Pair binding on a star with 6 arms in the repulsive Hubbard model, over a range of U

The seven sites have one orbital each, and the six bonds are 1–2, 1–3, 1–4, 1–5, 1–6 and 1–7. The Hamiltonian is H = −t Σ hᵢⱼ + U Σ nᵢ↑nᵢ↓, where hᵢⱼ = Σσ (c†ᵢσ cⱼσ + h.c.) hops along a bond. Here t = 1, so energies are in units of t.

E(N) is the lowest energy of this finite model with N electrons, and Δ = E(4) + E(2) − 2E(3) is negative when a pair binds. What is its sign throughout 4 ≤ U ≤ 12?

Lower bounds are rounded down, and intervals where Δ's sign is proved are rounded inwards. Percentages come from the printed intervals.

The one-electron levels are ±2.449 and 0 (five times), so three free electrons leave an open shell, with one in the five orbitals at 0. Values on a grid prove nothing in between, but each E is a minimum of functions linear in U, and so is concave. It therefore lies above the chord through any two lower bounds, between their points, and below the straight line ⟨H(U)⟩ of any one trial state, whose slope is that state's number of doubly occupied sites. The lower bounds below come from verified Cholesky factorizations (the numbers of multiplets are 49 for N = 2, 147 for N = 3 and 441 for N = 4; 0.4 s in all), and the lines from the lowest state at each point, rounded upwards.

U | E(2) ≥ | line above E(2) | E(3) ≥ | line above E(3) | E(4) ≥ | line above E(4)
4 | −4.1375 | −4.6083 + 0.1178U | −3.9822 | −4.506 + 0.131U | −3.8446 | −4.4145 + 0.1425U
5 | −4.0310 | −4.5112 + 0.0961U | −3.8652 | −4.3867 + 0.1044U | −3.7182 | −4.2778 + 0.112U
6 | −3.9437 | −4.4197 + 0.0794U | −3.7713 | −4.2781 + 0.0845U | −3.6179 | −4.156 + 0.0897U
7 | −3.8711 | −4.3354 + 0.0664U | −3.6946 | −4.1811 + 0.0696U | −3.5369 | −4.0489 + 0.0732U
8 | −3.8101 | −4.2588 + 0.0561U | −3.6311 | −4.0951 + 0.0581U | −3.4703 | −3.9552 + 0.0607U
10 | −3.7137 | −4.1273 + 0.0414U | −3.5324 | −3.9515 + 0.042U | −3.3677 | −3.8012 + 0.0434U
12 | −3.6414 | −4.0204 + 0.0316U | −3.4597 | −3.8381 + 0.0316U | −3.2927 | −3.6814 + 0.0324U

The lines above the mean of E(2) and E(4) from U = 10 and 12 meet at U ≈ 10.899, at a height of −3.5021. The rival chord, under E(3), is at −3.4997 there and clears both ends too, so Δ < 0 on that whole interval. Between U = 5 and 4, the chord under E(3) minus the line −4.3945 + 0.10405U above the mean of E(2) and E(4) goes from 0.00905 to −0.0039, which gives Δ < 0 from 5 down to 4.302. The points were chosen one at a time, each near the middle of a long stretch that was still open. Using every interval's chords and the lines from its two ends, they decide this much:

point added | proved | share of the range left open
4 and 12 | Δ < 0 on (4, 4.13) and (11.79, 12) | 96%
8 | Δ < 0 on (4, 4.2), (7.71, 8.55) and (11.34, 12) | 79%
6 | Δ < 0 on (4, 4.34), (5.56, 6.64), (7.26, 8.55) and (11.34, 12) | 58%
10 | Δ < 0 on (4, 4.34), (5.56, 6.64) and (7.26, 12) | 23%
5 | Δ < 0 on (4, 6.64) and (7.26, 12) | 7.8%
7 | Δ < 0 on (4, 12) | 0%

Repulsion alone thus binds a pair here: at U = 6, two copies of the cluster gain at least 0.0185 (in units of t) by holding 2 and 4 electrons instead of 3 each.